Bounds on the charge gap of the diphenylmethyl radical in the Hubbard model

The molecule is C₁₃H₁₁, with the SMILES [CH](c1ccccc1)c1ccccc1. Its 13 carbons, numbered in that order, have one π orbital each, and the 14 bonds are 1–2–…–7, 8–9–10–11–12–13, 1–8, 2–7 and 8–13. The Hamiltonian is H = −t Σ hᵢⱼ + U Σ nᵢ↑nᵢ↓, where hᵢⱼ = Σσ (c†ᵢσ cⱼσ + h.c.) hops along a bond. Here t = 1 and U = 2, so energies are in units of t.

E(N) is the lowest energy of this finite lattice model with N π electrons and any spin. We bound Δ = E(14) + E(12) − 2E(13), the model's ionization energy less its electron affinity.

Bounds are rounded outwards (lower ones down, upper ones up). Differences and percentages come from the printed numbers.

The Hückel levels are ±2.236, ±2, ±1.414, ±1 (three times) and 0, so 13 free electrons leave an open shell, with one in the orbital at 0. Atom by atom, the frontier orbital is (0.63, 0, −0.32, 0, 0.32, 0, −0.32, 0, −0.32, 0, 0.32, 0, −0.32) at 0. The graph is bipartite, so particle–hole symmetry gives E(14) = E(12) + 2.

energy | N = 12 | N = 13 | N = 14 | second difference
free electrons | −17.300 | −17.300 | −17.300 | 0.000
least interaction energy | 0 | 0 | 2 | 2
best determinant found (upper bounds) | −11.713 | −10.985 | −9.713 | 0.544
matrix-product state (upper bounds) | −12.527 | −11.773 | −10.527 | 0.492

To prove Δ > 0, lower bounds on E(12) and E(14) must add up to more than 2×(−11.773) = −23.546. For each N we minimize ⟨H⟩ over moments for which ⟨A†B⟩ is a positive semidefinite matrix and ⟨A†(Σnᵢ − N)⟩ = 0, averaging over the eight permutations of the atoms that preserve H, and verify the dual solution in interval arithmetic. For N = 13 every multiplet has a member with total Sᶻ = ½, so that is fixed too. Rung 0 draws A and B from 1, cᵢσ, nᵢ, nᵢ↑nᵢ↓, cᵢ↑cᵢ↓ and the spins Sᵢ, and each later rung adds a family, all together with adjoints, spin-rotated images and i ↔ j.

rung | added | most moments | seconds | E(12) ≥ | E(13) ≥ | E(14) ≥ | Δ ≥ | Δ ≤
0 | – | 188 | 0.4 | −17.301 | −17.301 | −15.301 | −9.056 | 11.548
1 | nᵢ↓cᵢ↑ on the 13 atoms | 251 | 0.4 | −13.125 | −12.280 | −11.125 | −0.704 | 1.506
2 | Sᶻᵢcⱼ↑ + S⁻ᵢcⱼ↓ on the 14 bonds | 474 | 1 | −12.805 | −12.009 | −10.805 | −0.064 | 0.964
3 | Sᶻᵢcₖ↑ + S⁻ᵢcₖ↓ on the 17 pairs i, k two bonds apart | 913 | 4.5 | −12.707 | −11.932 | −10.707 | 0.132 | 0.810
4 | c†ⱼ↓cᵢ↑cᵢ↓ on the 14 bonds | 1384 | 8.9 | −12.696 | −11.924 | −10.696 | 0.154 | 0.794
5 | c†c and cc on all 78 pairs (the D, Q and G conditions) | 3160 | 99 | −12.619 | −11.859 | −10.619 | 0.308 | 0.664
6 | nᵢcⱼ↑ on the 14 bonds | 3672 | 121 | −12.599 | −11.841 | −10.599 | 0.348 | 0.628

Rung 3 is the first to prove Δ > 0. By the last, 13 electrons are favoured over both 12 and 14 for every chemical potential between −11.773 + 12.599 = 0.826 and −10.599 + 11.773 = 1.174. The last brackets on the three energies are 0.072, 0.068 and 0.072 wide, which makes that on Δ 0.280 wide, or 57% of the trial states' |Δ|.

Rung 4 gives these bounds when it is told less about the sector.

rung 4 with | E(12) ≥ | E(13) ≥ | E(14) ≥ | Δ ≥ | Δ ≤
no condition on Sᶻ | −12.696 | −11.964 | −10.696 | 0.154 | 0.874
only ⟨Σnᵢ⟩ = N | −12.696 | −11.964 | −10.696 | 0.154 | 0.874

These are some of the last rung's uncertified moments, with the symmetry-averaged trial states' in brackets.

moment | N = 12 | N = 13 | N = 14
⟨n₁⟩ | 0.742 (0.724) | 1.000 (1.000) | 1.258 (1.276)
⟨n₂⟩ | 0.947 (0.951) | 1.000 (1.000) | 1.053 (1.049)
⟨n₃⟩ | 0.920 (0.919) | 1.000 (1.000) | 1.081 (1.081)
⟨n₄⟩ | 0.965 (0.968) | 1.000 (1.000) | 1.036 (1.032)
⟨n₅⟩ | 0.914 (0.913) | 1.000 (1.000) | 1.086 (1.087)
Σ⟨nᵢ↑nᵢ↓⟩ | 1.882 (1.972) | 2.241 (2.320) | 2.882 (2.972)

For other values of U rung 4 gives:

U | E(12) | E(13) | E(14) | Δ ≥ | trial Δ | Δ ≤
1 | [−14.749, −14.705] | [−14.364, −14.318] | [−13.749, −13.705] | 0.138 | 0.226 | 0.318
4 | [−9.888, −9.357] | [−8.389, −8.039] | [−5.888, −5.357] | 0.302 | 1.364 | 2.064
8 | [−7.106, −6.286] | [−4.855, −4.522] | [0.894, 1.714] | 2.832 | 4.472 | 5.138
16 | [−5.090, −4.329] | [−2.509, −2.346] | [10.910, 11.671] | 10.512 | 12.034 | 12.360